# Completing a square for each off-diagonal term: one C–O σ bond and one lone pair of methoxyamine

Methoxyamine (CH₅NO, SMILES CON). Bond lengths in Å: C–O 1.41. We keep 4 electrons in 3 localized RHF/def2-SVP orbitals, and freeze the other 22. Filled in the mean field: 1 = σ(C–O), 2 = sp(O). Empty: 3 = σ*(C–O). Only the repulsion integrals that round to at least 30 millihartree in size are kept, and the mean field of the others is included in h.

H = Σ h_pq E_pq + ½ Σ (pq|rs) (E_pq E_rs − δ_qr E_ps), where E_pq = a†_p↑ a_q↑ + a†_p↓ a_q↓. It is defined by these rounded integrals, in units of 10 millihartree, with h_pq = h_qp and (pq|rs) = (qp|rs) = (rs|pq). Any others are zero.
h11 = −295, h22 = −282, h33 = −164, h12 = −29, h13 = 44, h23 = 6
(11|11) = 85, (11|22) = 58, (11|33) = 70, (22|22) = 90, (22|33) = 51, (33|33) = 66
(12|12) = 3, (13|13) = 18, (23|23) = 3
(11|12) = 3, (11|13) = −11, (11|23) = −5, (22|13) = −17, (22|23) = 3, (33|13) = −3, (33|23) = −4

Proved bounds are rounded outwards, the gaps between them come from the printed numbers, and a number after “at most” is rounded up. Means, estimates and other approximate numbers below are rounded one at a time, so a list of them can miss its exact total in the last digit, and one that shows as zero may just be small. The bounds and gains that are used to compare choices come from unrounded coefficients, so a proof with rounded ones can differ from them. Choices that are combined are tuned again together, so their gains do not simply add.

The aim is to bound the lowest energy E with two up and two down electrons from below, by using the Cauchy–Schwarz inequality to trade every term that moves electrons for terms that only count them.

## A trial state

H is small enough to diagonalize numerically, so we use the ground state and its energy to choose a short trial state, allowing up to nine configurations and 30 determinants in all. For an upper bound, mix these configurations, where |↑↓2⟩ means a†_1↑ a†_2↓ a†_3↑ a†_3↓ acting on the vacuum, and so on:
φ1 = |220⟩
φ2 = |022⟩
φ3 = |↑↓2⟩ − |↓↑2⟩
φ4 = |202⟩
φ5 = |↑2↓⟩ − |↓2↑⟩
The determinant |220⟩ has the energy −2·295 − 2·282 + 85 + 90 + 4·58 − 2·3 = −753. By the Slater–Condon rules, the lower triangle of ⟨φi|H + 753|φj⟩ is
φ1: 0
φ2: 18, 215
φ3: 0, −58, 392
φ4: 3, 3, −52, 230
φ5: −2, 14, 0, 0, 240
Take ψ = 200 φ1 − 18 φ2 − 3 φ3 − 3 φ4 + 3 φ5. Then ⟨ψ|H + 753|ψ⟩ = −66570 and ⟨ψ|ψ⟩ = 40369, so E ≤ −753 − 66570/40369 ≤ −754.64.

## The terms to pay for

Write a1 = a_1↑ and b1 = a_1↓, x1 = a1†a1 and y1 = b1†b1 for their occupations, x1′ = 1 − x1, and so on. Let D be the part of H that is diagonal in these occupations. The ground state can be taken even or odd under reversing all spins. Then a term and its mirror image have the same mean, so we add their coefficients, and we average over each determinant and its mirror image. Measured from −753, D has the values
|220⟩ 0, |2↑↓⟩ 88, |↑2↓⟩ 102, |↑↓2⟩ 193, |022⟩ 215, |202⟩ 230

The amplitude of a single hop can depend on the other occupations. Wherever the hop can act, we can rewrite it by using x + x′ = 1 and the fixed numbers of electrons: the x′ add up to 1 and the y′ add up to 1. We choose the form whose pieces will be cheapest, which usually means factors that are rarely 1 in ψ:
a2†a1: −58 + 6 y1 becomes −58 y1′ − 52 y2′ − 52 y3′
a3†a1: 88 − 22 y1 − 34 x2 − 34 y2 − 6 y3 becomes 14 y1′ + 26 y2′ − 2 y3′
a3†a2: 12 − 10 x1 − 10 y1 + 6 y2 − 8 y3 becomes −16 y2′ − 2 y3′

The rest of H is then Σ t (X + X†), with these terms.

| term | X | t | 2t ⟨X⟩ in ψ |
| --- | --- | --- | --- |
| 1 | a1†b2†b1a2 | 3 | 0.00 |
| 2 | a1†b3†b1a3 | 18 | 0.01 |
| 3 | a2†b2†b1a1 | 3 | 0.01 |
| 4 | a2†b3†b2a3 | 3 | 0.00 |
| 5 | a3†b3†b1a1 | 18 | −3.21 |
| 6 | a3†b3†b2a2 | 3 | −0.09 |
| 7 | y1′a2†a1 | −58 | −0.16 |
| 8 | y2′a2†a1 | −52 | −0.02 |
| 9 | y3′a2†a1 | −52 | 0.00 |
| 10 | y1′a3†a1 | 14 | −0.04 |
| 11 | y2′a3†a1 | 26 | 0.00 |
| 12 | y3′a3†a1 | −2 | −0.06 |
| 13 | y2′a3†a2 | −16 | 0.00 |
| 14 | y3′a3†a2 | −2 | 0.00 |

## Choosing how to factor each term

If X = ±A†B, and α and β are positive with αβ ≥ t², then
α A†A + β B†B + t (X + X†) = (αA ± tB)†(αA ± tB)/α + (β − t²/α) B†B ≥ 0.
So the term can be traded for −α A†A − β B†B, which is diagonal. In a state where these two have the means p and q, the best ratio is α/β = q/p, and the trade costs 2|t| √(pq). We want the factoring with the smallest pq, among those with at most two fermion operators in each factor. To estimate p and q, use ψ, adding 0.001 to the probability of every determinant, without normalizing again, so that none is free.

Term 2, a1†b3†b1a3:
(b3a1)†(b1a3): ⟨x1y3⟩ ≈ 0.0047 and ⟨x3y1⟩ ≈ 0.0047, which costs about 0.17
−(b1†a1)†(b3†a3): ⟨x1y1′⟩ ≈ 0.0024 and ⟨x3y3′⟩ ≈ 0.0022, which costs about 0.08
(a3†a1)†(b3†b1): ⟨x1x3′⟩ ≈ 0.9941 and ⟨y1y3′⟩ ≈ 0.9941, which costs about 35.79
(b1†b3)†(a1†a3): ⟨y1′y3⟩ ≈ 0.0115 and ⟨x1′x3⟩ ≈ 0.0115, which costs about 0.41
−(a3†b3)†(a1†b1): ⟨x3′y3⟩ ≈ 0.0022 and ⟨x1′y1⟩ ≈ 0.0024, which costs about 0.08
(a3†b1†)†(a1†b3†): ⟨x3′y1′⟩ ≈ 0.001 and ⟨x1′y3′⟩ ≈ 0.001, which costs about 0.04
Take (a3†b1†)†(a1†b3†).

Term 5, a3†b3†b1a1:
(b3a3)†(b1a1): ⟨x3y3⟩ ≈ 0.0127 and ⟨x1y1⟩ ≈ 0.9951, which costs about 4.05
−(b1†a3)†(b3†a1): ⟨x3y1′⟩ ≈ 0.01025 and ⟨x1y3′⟩ ≈ 0.99286, which costs about 3.63
(a1†a3)†(b3†b1): ⟨x1′x3⟩ ≈ 0.01147 and ⟨y1y3′⟩ ≈ 0.99408, which costs about 3.84
(b1†b3)†(a3†a1): ⟨y1′y3⟩ ≈ 0.01147 and ⟨x1x3′⟩ ≈ 0.99408, which costs about 3.84
−(a1†b3)†(a3†b1): ⟨x1′y3⟩ ≈ 0.01025 and ⟨x3′y1⟩ ≈ 0.99286, which costs about 3.63
(a1†b1†)†(a3†b3†): ⟨x1′y1′⟩ ≈ 0.00903 and ⟨x3′y3′⟩ ≈ 0.99186, which costs about 3.41
Take (a1†b1†)†(a3†b3†).

Term 7, y1′a2†a1:
(b1†a2)†(b1†a1): ⟨x2y1′⟩ ≈ 0.01025 and ⟨x1y1′⟩ ≈ 0.00245, which costs about 0.58
−(a1†b1†)†(a2†b1†): ⟨x1′y1′⟩ ≈ 0.00903 and ⟨x2′y1′⟩ ≈ 0.00122, which costs about 0.39
(y1′)†(a2†a1): ⟨y1′⟩ ≈ 0.0115 and ⟨x1x2′⟩ ≈ 0.0034, which costs about 0.73
(a1†a2)†(y1′): ⟨x1′x2⟩ ≈ 0.0115 and ⟨y1′⟩ ≈ 0.0115, which costs about 1.33
Take −(a1†b1†)†(a2†b1†).

Term 9, y3′a2†a1:
(b3†a2)†(b3†a1): ⟨x2y3′⟩ ≈ 0.993 and ⟨x1y3′⟩ ≈ 0.993, which costs about 103.27
−(a1†b3†)†(a2†b3†): ⟨x1′y3′⟩ ≈ 0.001223 and ⟨x2′y3′⟩ ≈ 0.001000, which costs about 0.12
(y3′)†(a2†a1): ⟨y3′⟩ ≈ 0.99408 and ⟨x1x2′⟩ ≈ 0.00345, which costs about 6.09
(a1†a2)†(y3′): ⟨x1′x2⟩ ≈ 0.01147 and ⟨y3′⟩ ≈ 0.99408, which costs about 11.11
Take −(a1†b3†)†(a2†b3†).

## Balancing the squares

Factor the other terms by the same rule. The bound will be the lowest value of what is left of D, so no determinant may be lowered too far. Each proof is tuned with a small margin for rounding and a slight preference for small α and β, which can lower its bound a little. With the ratios that suit ψ, |220⟩ would be left at about −2.0. Shifting the ratios numerically, to make the lowest value as high as possible, gives these.

| term | t | X | α A†A | β B†B | slack in ψ |
| --- | --- | --- | --- | --- | --- |
| 1 | 3 | (a2†b1†)†(a1†b2†) | 3 x2′y1′ | 3 x1′y2′ | 0.00 |
| 2 | 18 | (a3†b1†)†(a1†b3†) | 18 x3′y1′ | 18 x1′y3′ | 0.02 |
| 3 | 3 | (a1†b1†)†(a2†b2†) | 0.7 x1′y1′ | 13 x2′y2′ | 0.02 |
| 4 | 3 | (a3†b2†)†(a2†b3†) | 3 x3′y2′ | 3 x2′y3′ | 0.00 |
| 5 | 18 | (a1†b1†)†(a3†b3†) | 199 x1′y1′ | 1.63 x3′y3′ | 0.00 |
| 6 | 3 | (a2†b2†)†(a3†b3†) | 151 x2′y2′ | 0.06 x3′y3′ | 0.00 |
| 7 | −58 | −(a1†b1†)†(a2†b1†) | 11.6 x1′y1′ | 290 x2′y1′ | 0.00 |
| 8 | −52 | −(a1†b2†)†(a2†b2†) | 57.3 x1′y2′ | 47.2 x2′y2′ | 0.00 |
| 9 | −52 | −(a1†b3†)†(a2†b3†) | 47.36 x1′y3′ | 57.1 x2′y3′ | 0.01 |
| 10 | 14 | −(a1†b1†)†(a3†b1†) | 4.11 x1′y1′ | 47.8 x3′y1′ | 0.01 |
| 11 | 26 | −(a1†b2†)†(a3†b2†) | 34.7 x1′y2′ | 19.49 x3′y2′ | 0.01 |
| 12 | −2 | −(a1†b3†)†(a3†b3†) | 75 x1′y3′ | 0.06 x3′y3′ | 0.02 |
| 13 | −16 | −(a2†b2†)†(a3†b2†) | 19.3 x2′y2′ | 13.27 x3′y2′ | 0.00 |
| 14 | −2 | −(a2†b3†)†(a3†b3†) | 83 x2′y3′ | 0.05 x3′y3′ | 0.05 |

What is left of D is
|220⟩ −1.8, |2↑↓⟩ −1.43, |↑2↓⟩ −1.08, |↑↓2⟩ −1, |022⟩ −0.41, |202⟩ −0.5
Its lowest value gives E ≥ −753 − 1.8 = −754.8. That is at most 0.16 below the upper bound. The slacks in the table account for 0.14, and determinants that are left above the lowest for 0.01. Rounding accounts for the remaining 0.01.

## Looking for better squares

No ratios can do much better with these squares, because they can't rule out a mixture of determinants with about these probabilities, each including its mirror image, in which the terms lower the energy by as much as the squares allow:
|220⟩ 0.989, |2↑↓⟩ 0.0011, |↑2↓⟩ 0.0014, |↑↓2⟩ 0.00063, |022⟩ 0.0080, |202⟩ 0.00039
These are rounded, and any under 0.000001 are left out, so they may not add up to exactly 1.

A new square can help only if it rules that mixture out.
- Another factoring can help only if its pq is smaller for the mixture.
- Putting 1 = a†a + aa† between A† and B, for any spin orbital, gives factors with one more fermion operator, which lower fewer determinants.
- A square of two products lets its term lower the energy, whatever its sign in ψ. If the term doesn't really lower the energy, add a third product that cancels the other two on ψ. Its cross terms change other terms' coefficients.

For each term, we scan all the other factorings, and all the ways to insert 1 just once in its present factoring, to find which cost least for the mixture. We also scan the terms' factors for a third product that cancels well. The candidates are the most promising few of each kind, judged by their costs and by the terms' signs in ψ.

With the best unrounded ratios, the squares so far give about −754.78. Here are the candidates that the scan picks, with costs from the unrounded probabilities, and each with the rise from that when all the ratios are balanced again (computed, not proved).
1. Factor some of term 1 as −(b1†a1)†(b2†a2). Its cost for the mixture goes from 0.00 to 0.01. Rise: 0.00.
2. Square a3†b1† + a1†b3† − 0.33 a1†b1† for term 2. That term's full cost for the mixture is 0.02, and it contributes 0.01 in ψ. Rise: 0.04.
3. Factor some of term 4 as −(b2†a2)†(b3†a3). Its cost for the mixture goes from 0.00 to 0.01. Rise: 0.00.
4. Square a1†b3† + a2†b3† + 0.02 a3†b3† for term 9. That term's full cost for the mixture is 0.06, and it contributes 0.00 in ψ. Rise: 0.07.
5. Square a1†b1† − a3†b1† + 0.08 a3†b3† for term 10. That term's full cost for the mixture is 0.07, and it contributes −0.04 in ψ. Rise: 0.00.
We add them in turn, largest rise first, and keep up to four that each gain more than 0.03 plus 6% of the gap to the upper bound, both alone and on top of those already kept. If together they close less than 15% of that gap, we keep none.
Take candidate 4, for a bound of about −754.71.

We scan again, and try five candidates, but none adds enough to keep. The best would raise the bound by about 0.02 (computed, not proved).

## The improved proof

With |A|² = A†A, subtract
58.1|a1†b3† + a2†b3† + 0.02 a3†b3†|², which takes 58.1 x1′y3′ + 58.1 x2′y3′ + 0.02324 x3′y3′ from D
That leaves t = 6.1 for term 9, t = −0.838 for term 12 and t = −0.838 for term 14.

| term | t | X | α A†A | β B†B | slack in ψ |
| --- | --- | --- | --- | --- | --- |
| 1 | 3 | (a2†b1†)†(a1†b2†) | 3 x2′y1′ | 3 x1′y2′ | 0.00 |
| 2 | 18 | (a3†b1†)†(a1†b3†) | 18 x3′y1′ | 18 x1′y3′ | 0.02 |
| 3 | 3 | (a1†b1†)†(a2†b2†) | 0.65 x1′y1′ | 14 x2′y2′ | 0.02 |
| 4 | 3 | (a3†b2†)†(a2†b3†) | 3 x3′y2′ | 3 x2′y3′ | 0.00 |
| 5 | 18 | (a1†b1†)†(a3†b3†) | 201 x1′y1′ | 1.62 x3′y3′ | 0.01 |
| 6 | 3 | (a2†b2†)†(a3†b3†) | 157 x2′y2′ | 0.06 x3′y3′ | 0.01 |
| 7 | −58 | −(a1†b1†)†(a2†b1†) | 11.14 x1′y1′ | 302 x2′y1′ | 0.00 |
| 8 | −52 | −(a1†b2†)†(a2†b2†) | 57.6 x1′y2′ | 46.95 x2′y2′ | 0.00 |
| 9 | 6.1 | −(a1†b3†)†(a2†b3†) | 4.7 x1′y3′ | 7.93 x2′y3′ | 0.00 |
| 10 | 14 | −(a1†b1†)†(a3†b1†) | 3.03 x1′y1′ | 64.7 x3′y1′ | 0.00 |
| 11 | 26 | −(a1†b2†)†(a3†b2†) | 22.54 x1′y2′ | 30 x3′y2′ | 0.01 |
| 12 | −0.838 | −(a1†b3†)†(a3†b3†) | 43 x1′y3′ | 0.02 x3′y3′ | 0.00 |
| 13 | −16 | −(a2†b2†)†(a3†b2†) | 12.55 x2′y2′ | 20.4 x3′y2′ | 0.00 |
| 14 | −0.838 | −(a2†b3†)†(a3†b3†) | 56 x2′y3′ | 0.02 x3′y3′ | 0.02 |

What is left of D is
|220⟩ −1.74324, |2↑↓⟩ −1.215, |↑2↓⟩ −1.25, |↑↓2⟩ −1.07, |022⟩ −0.82, |202⟩ −0.5
Its lowest value gives E ≥ −753 − 1.74324 = −754.74324. That is at most 0.11 below the upper bound. The slacks in the table account for 0.09, the squares of three products for 0.00, and determinants that are left above the lowest for 0.01. Rounding accounts for the remaining 0.01.

## Result

So, rounding outwards, −754.75 ≤ E ≤ −754.64 is proved for this Hamiltonian. The window is 0.11 wide (about 1.1 millihartree), against the 1.64 by which the upper bound lies below the lowest determinant. Diagonalizing in floating point gives E ≈ −754.65, which isn't part of the proof.

# The same method for one C–O σ bond and one lone pair of methoxyamine with its C–O bond stretched to 3.00 Å

Methoxyamine (CH₅NO, SMILES CON), with its C–O bond stretched from 1.41 to 3.00 Å. We keep 4 electrons in 3 localized RHF/def2-SVP orbitals, and freeze the other 22. Filled in the mean field: 1 = σ(C–O), 2 = s(O). Empty: 3 = σ*(C–O). Only the repulsion integrals that round to at least 20 millihartree in size are kept, and the mean field of the others is included in h.

H = Σ h_pq E_pq + ½ Σ (pq|rs) (E_pq E_rs − δ_qr E_ps), where E_pq = a†_p↑ a_q↑ + a†_p↓ a_q↓. It is defined by these rounded integrals, in units of 10 millihartree, with h_pq = h_qp and (pq|rs) = (qp|rs) = (rs|pq). Any others are zero.
h11 = −185, h22 = −283, h33 = −129, h12 = −7, h13 = 54
(11|11) = 49, (11|22) = 55, (11|33) = 40, (22|22) = 84, (22|33) = 37, (33|33) = 45
(12|12) = 9, (13|13) = 18, (23|23) = 4
(11|12) = 2, (11|13) = −12, (22|13) = −24, (33|13) = 3
(12|23) = −6

The aim is to bound the lowest energy E with two up and two down electrons from below, by using the Cauchy–Schwarz inequality to trade every term that moves electrons for terms that only count them.

## A trial state

H is small enough to diagonalize numerically, so we use the ground state and its energy to choose a short trial state, allowing up to nine configurations and 30 determinants in all. For an upper bound, mix these configurations, where |↑2↓⟩ means a†_1↑ a†_2↑ a†_2↓ a†_3↓ acting on the vacuum, and so on:
φ1 = |220⟩
φ2 = |022⟩
φ3 = |↑2↓⟩ − |↓2↑⟩
φ4 = |↑↓2⟩ − |↓↑2⟩
φ5 = |2↑↓⟩ − |2↓↑⟩
The determinant |220⟩ has the energy −2·185 − 2·283 + 49 + 84 + 4·55 − 2·9 = −601. By the Slater–Condon rules, the lower triangle of ⟨φi|H + 601|φj⟩ is
φ1: 0
φ2: 18, 46
φ3: 0, 30, 68
φ4: 0, −14, 0, 232
φ5: 0, 0, 10, −66, 144
Take ψ = 100 φ1 − 43 φ2 + 16 φ3 − 3 φ4 − 2 φ5. Then ⟨ψ|H + 601|ψ⟩ = −95998 and ⟨ψ|ψ⟩ = 12387, so E ≤ −601 − 95998/12387 ≤ −608.74.

## The terms to pay for

The ground state can be taken even or odd under reversing all spins. Then a term and its mirror image have the same mean, so we add their coefficients, and we average over each determinant and its mirror image. Measured from −601, D has the values
|220⟩ 0, |↑2↓⟩ 16, |022⟩ 46, |2↑↓⟩ 68, |↑↓2⟩ 107, |202⟩ 191

The amplitude of a single hop can depend on the other occupations. Wherever the hop can act, we can rewrite it by using x + x′ = 1 and the fixed numbers of electrons: the x′ add up to 1 and the y′ add up to 1. We choose the form whose pieces will be cheapest, which usually means factors that are rarely 1 in ψ:
a2†a1: −14 + 4 y1 becomes −14 y1′ − 10 y2′ − 10 y3′
a3†a1: 108 − 24 y1 − 36 x2 − 48 y2 + 6 y3 becomes 30 y1′ + 54 y2′

The rest of H is then Σ t (X + X†), with these terms.

| term | X | t | 2t ⟨X⟩ in ψ |
| --- | --- | --- | --- |
| 1 | a1†b2†b1a2 | 9 | 0.01 |
| 2 | a1†b3†b2a2 | −12 | 0.00 |
| 3 | a1†b3†b1a3 | 18 | 0.74 |
| 4 | a2†b2†b1a1 | 9 | 0.00 |
| 5 | a2†b3†b2a1 | −12 | −0.01 |
| 6 | a2†b3†b2a3 | 4 | 0.00 |
| 7 | a3†b3†b1a1 | 18 | −12.50 |
| 8 | a3†b3†b2a2 | 4 | 0.00 |
| 9 | y1′a2†a1 | −14 | −0.29 |
| 10 | y2′a2†a1 | −10 | 0.00 |
| 11 | y3′a2†a1 | −10 | −0.05 |
| 12 | y1′a3†a1 | 30 | −3.33 |
| 13 | y2′a3†a1 | 54 | −0.05 |

## Choosing how to factor each term

Term 7, a3†b3†b1a1:
(b3a3)†(b1a1): ⟨x3y3⟩ ≈ 0.1547 and ⟨x1y1⟩ ≈ 0.8119, which costs about 12.76
−(b1†a3)†(b3†a1): ⟨x3y1′⟩ ≈ 0.152 and ⟨x1y3′⟩ ≈ 0.810, which costs about 12.63
(a1†a3)†(b3†b1): ⟨x1′x3⟩ ≈ 0.1737 and ⟨y1y3′⟩ ≈ 0.8313, which costs about 13.68
(b1†b3)†(a3†a1): ⟨y1′y3⟩ ≈ 0.1737 and ⟨x1x3′⟩ ≈ 0.8313, which costs about 13.68
−(a1†b3)†(a3†b1): ⟨x1′y3⟩ ≈ 0.152 and ⟨x3′y1⟩ ≈ 0.810, which costs about 12.63
(a1†b1†)†(a3†b3†): ⟨x1′y1′⟩ ≈ 0.1503 and ⟨x3′y3′⟩ ≈ 0.8083, which costs about 12.55
Take (a1†b1†)†(a3†b3†).

Term 9, y1′a2†a1:
(b1†a2)†(b1†a1): ⟨x2y1′⟩ ≈ 0.1719 and ⟨x1y1′⟩ ≈ 0.0234, which costs about 1.78
−(a1†b1†)†(a2†b1†): ⟨x1′y1′⟩ ≈ 0.1503 and ⟨x2′y1′⟩ ≈ 0.0017, which costs about 0.45
(y1′)†(a2†a1): ⟨y1′⟩ ≈ 0.174 and ⟨x1x2′⟩ ≈ 0.004, which costs about 0.74
(a1†a2)†(y1′): ⟨x1′x2⟩ ≈ 0.1737 and ⟨y1′⟩ ≈ 0.1737, which costs about 4.86
Take −(a1†b1†)†(a2†b1†).

Term 12, y1′a3†a1:
(b1†a3)†(b1†a1): ⟨x3y1′⟩ ≈ 0.1520 and ⟨x1y1′⟩ ≈ 0.0234, which costs about 3.58
−(a1†b1†)†(a3†b1†): ⟨x1′y1′⟩ ≈ 0.15027 and ⟨x3′y1′⟩ ≈ 0.02167, which costs about 3.42
(y1′)†(a3†a1): ⟨y1′⟩ ≈ 0.1737 and ⟨x1x3′⟩ ≈ 0.8313, which costs about 22.80
(a1†a3)†(y1′): ⟨x1′x3⟩ ≈ 0.1737 and ⟨y1′⟩ ≈ 0.1737, which costs about 10.42
Take −(a1†b1†)†(a3†b1†).

Term 13, y2′a3†a1:
(b2†a3)†(b2†a1): ⟨x3y2′⟩ ≈ 0.0027 and ⟨x1y2′⟩ ≈ 0.0023, which costs about 0.27
−(a1†b2†)†(a3†b2†): ⟨x1′y2′⟩ ≈ 0.0017 and ⟨x3′y2′⟩ ≈ 0.0013, which costs about 0.16
(y2′)†(a3†a1): ⟨y2′⟩ ≈ 0.00405 and ⟨x1x3′⟩ ≈ 0.83129, which costs about 6.27
(a1†a3)†(y2′): ⟨x1′x3⟩ ≈ 0.17366 and ⟨y2′⟩ ≈ 0.00405, which costs about 2.86
Take −(a1†b2†)†(a3†b2†).

## Balancing the squares

Factor the other terms by the same rule. With the ratios that suit ψ, |202⟩ would be left at about −102.0. Shifting the ratios numerically, to make the lowest value as high as possible, gives these.

| term | t | X | α A†A | β B†B | slack in ψ |
| --- | --- | --- | --- | --- | --- |
| 1 | 9 | (a2†b1†)†(a1†b2†) | 9 x2′y1′ | 9 x1′y2′ | 0.03 |
| 2 | −12 | (a2†b2†)†(a1†b3†) | 102 x2′y2′ | 1.42 x1′y3′ | 0.03 |
| 3 | 18 | (a3†b1†)†(a1†b3†) | 18 x3′y1′ | 18 x1′y3′ | 1.49 |
| 4 | 9 | (a1†b1†)†(a2†b2†) | 1.3 x1′y1′ | 62.5 x2′y2′ | 0.19 |
| 5 | −12 | (a1†b2†)†(a2†b3†) | 13.9 x1′y2′ | 10.36 x2′y3′ | 0.00 |
| 6 | 4 | (a3†b2†)†(a2†b3†) | 4 x3′y2′ | 4 x2′y3′ | 0.01 |
| 7 | 18 | (a1†b1†)†(a3†b3†) | 21.6 x1′y1′ | 15 x3′y3′ | 2.84 |
| 8 | 4 | (a2†b2†)†(a3†b3†) | 33 x2′y2′ | 0.49 x3′y3′ | 0.40 |
| 9 | −14 | −(a1†b1†)†(a2†b1†) | 1.46 x1′y1′ | 135 x2′y1′ | 0.02 |
| 10 | −10 | −(a1†b2†)†(a2†b2†) | 13.9 x1′y2′ | 7.2 x2′y2′ | 0.01 |
| 11 | −10 | −(a1†b3†)†(a2†b3†) | x1′y3′ | 101 x2′y3′ | 0.00 |
| 12 | 30 | −(a1†b1†)†(a3†b1†) | 36.8 x1′y1′ | 24.46 x3′y1′ | 2.67 |
| 13 | 54 | −(a1†b2†)†(a3†b2†) | 62.9 x1′y2′ | 46.36 x3′y2′ | 0.01 |

What is left of D is
|220⟩ −15.49, |↑2↓⟩ −15.44, |022⟩ −15.16, |2↑↓⟩ −14.86, |↑↓2⟩ −14.85, |202⟩ −13.7
Its lowest value gives E ≥ −601 − 15.49 = −616.49. That is at most 7.75 below the upper bound. The slacks in the table account for 7.70, and determinants that are left above the lowest for 0.05.

## Looking for better squares

No ratios can do much better with these squares, because they can't rule out a mixture of determinants with about these probabilities, each including its mirror image, in which the terms lower the energy by as much as the squares allow:
|220⟩ 0.262, |↑2↓⟩ 0.545, |022⟩ 0.180, |2↑↓⟩ 0.0052, |↑↓2⟩ 0.0038, |202⟩ 0.0037
These are rounded, and any under 0.000001 are left out, so they may not add up to exactly 1.

With the best unrounded ratios, the squares so far give about −616.38. Here are the candidates that the scan picks, with costs from the unrounded probabilities, and each with the rise from that when all the ratios are balanced again (computed, not proved).
1. Square a2†b2† − a1†b3† + 0.37 a1†b1† for term 2. That term's full cost for the mixture is 0.76, and it contributes 0.00 in ψ. Rise: 0.00.
2. Square a3†b1† + a1†b3† − 0.74 a1†b1† for term 3. That term's full cost for the mixture is 9.81, and it contributes 0.74 in ψ. Rise: 7.15.
3. Factor some of term 6 as (b2†b3)†(a2†a3). Its cost for the mixture goes from 0.02 to 0.07. Rise: 0.00.
4. Factor some of term 10 as (b2†a2)†(b2†a1). Its cost for the mixture goes from 0.05 to 0.11. Rise: 0.00.
5. Square a1†b1† − a3†b1† − 1.7 a1†b3† for term 12. That term's full cost for the mixture is 13.29, and it contributes −3.33 in ψ. Rise: 7.14.
Take candidate 2, for a bound of about −609.23.

What can't be ruled out now is a mixture of determinants with about these probabilities, each including its mirror image, in which the terms lower the energy by as much as the squares allow:
|220⟩ 0.778, |↑2↓⟩ 0.062, |022⟩ 0.154, |2↑↓⟩ 0.0017, |↑↓2⟩ 0.0028, |202⟩ 0.0023
These are rounded, and any under 0.000001 are left out, so they may not add up to exactly 1.

With the best unrounded ratios, the squares so far give about −609.23. Here are the candidates that the scan picks, with costs from the unrounded probabilities, and each with the rise from that when all the ratios are balanced again (computed, not proved).
1. Square a1†b1† + a2†b2† − 2.7 a1†b3† for term 4. That term's full cost for the mixture is 0.34, and it contributes 0.00 in ψ. Rise: 0.08.
2. Factor some of term 6 as (b2†b3)†(a2†a3). Its cost for the mixture goes from 0.01 to 0.04. Rise: 0.00.
3. Square a2†b2† + a3†b3† + 2.3 a1†b1† for term 8. That term's full cost for the mixture is 0.34, and it contributes 0.00 in ψ. Rise: 0.41.
4. Factor some of term 10 as (b2†a2)†(b2†a1). Its cost for the mixture goes from 0.04 to 0.05. Rise: 0.00.
5. Square a1†b1† − a3†b1† − 1.7 a1†b3† for term 12. That term's full cost for the mixture is 4.13, and it contributes −3.33 in ψ. Rise: 0.00.
Take candidate 3, for a bound of about −608.82.

We allow only two rounds, so we stop here.

## The improved proof

With |A|² = A†A, subtract
19.5|a3†b1† + a1†b3† − 0.74 a1†b1†|², which takes 19.5 x3′y1′ + 19.5 x1′y3′ + 10.6782 x1′y1′ from D
4|a2†b2† + a3†b3† + 2.3 a1†b1†|², which takes 4 x2′y2′ + 4 x3′y3′ + 21.16 x1′y1′ from D
That leaves t = −1.5 for term 3, t = −0.2 for term 4, t = 8.8 for term 7, t = 0 for term 8 and t = 1.14 for term 12.

| term | t | X | α A†A | β B†B | slack in ψ |
| --- | --- | --- | --- | --- | --- |
| 1 | 9 | (a2†b1†)†(a1†b2†) | 9 x2′y1′ | 9 x1′y2′ | 0.03 |
| 2 | −12 | (a2†b2†)†(a1†b3†) | 157 x2′y2′ | 0.92 x1′y3′ | 0.02 |
| 3 | −1.5 | (a3†b1†)†(a1†b3†) | 1.5 x3′y1′ | 1.5 x1′y3′ | 0.00 |
| 4 | −0.2 | (a1†b1†)†(a2†b2†) | 0.01 x1′y1′ | 6.7 x2′y2′ | 0.00 |
| 5 | −12 | (a1†b2†)†(a2†b3†) | 9.24 x1′y2′ | 15.6 x2′y3′ | 0.00 |
| 6 | 4 | (a3†b2†)†(a2†b3†) | 4 x3′y2′ | 4 x2′y3′ | 0.01 |
| 7 | 8.8 | (a1†b1†)†(a3†b3†) | 20.1 x1′y1′ | 3.86 x3′y3′ | 0.01 |
| 9 | −14 | −(a1†b1†)†(a2†b1†) | 1.25 x1′y1′ | 157 x2′y1′ | 0.01 |
| 10 | −10 | −(a1†b2†)†(a2†b2†) | 3.35 x1′y2′ | 29.9 x2′y2′ | 0.00 |
| 11 | −10 | −(a1†b3†)†(a2†b3†) | 1.76 x1′y3′ | 57.1 x2′y3′ | 0.00 |
| 12 | 1.14 | −(a1†b1†)†(a3†b1†) | 0.45 x1′y1′ | 2.9 x3′y1′ | 0.00 |
| 13 | 54 | −(a1†b2†)†(a3†b2†) | 41.43 x1′y2′ | 70.4 x3′y2′ | 0.00 |

What is left of D is
|220⟩ −7.86, |↑2↓⟩ −7.79, |022⟩ −7.6482, |2↑↓⟩ −7.55, |↑↓2⟩ −7.51, |202⟩ −6.6
Its lowest value gives E ≥ −601 − 7.86 = −608.86. That is at most 0.12 below the upper bound. The slacks in the table account for 0.08, the squares of three products for 0.00, and determinants that are left above the lowest for 0.04.

## Result

So −608.86 ≤ E ≤ −608.74 is proved for this Hamiltonian. The window is 0.12 wide (about 1.2 millihartree), against the 7.74 by which the upper bound lies below the lowest determinant. Diagonalizing in floating point gives E ≈ −608.77, which isn't part of the proof.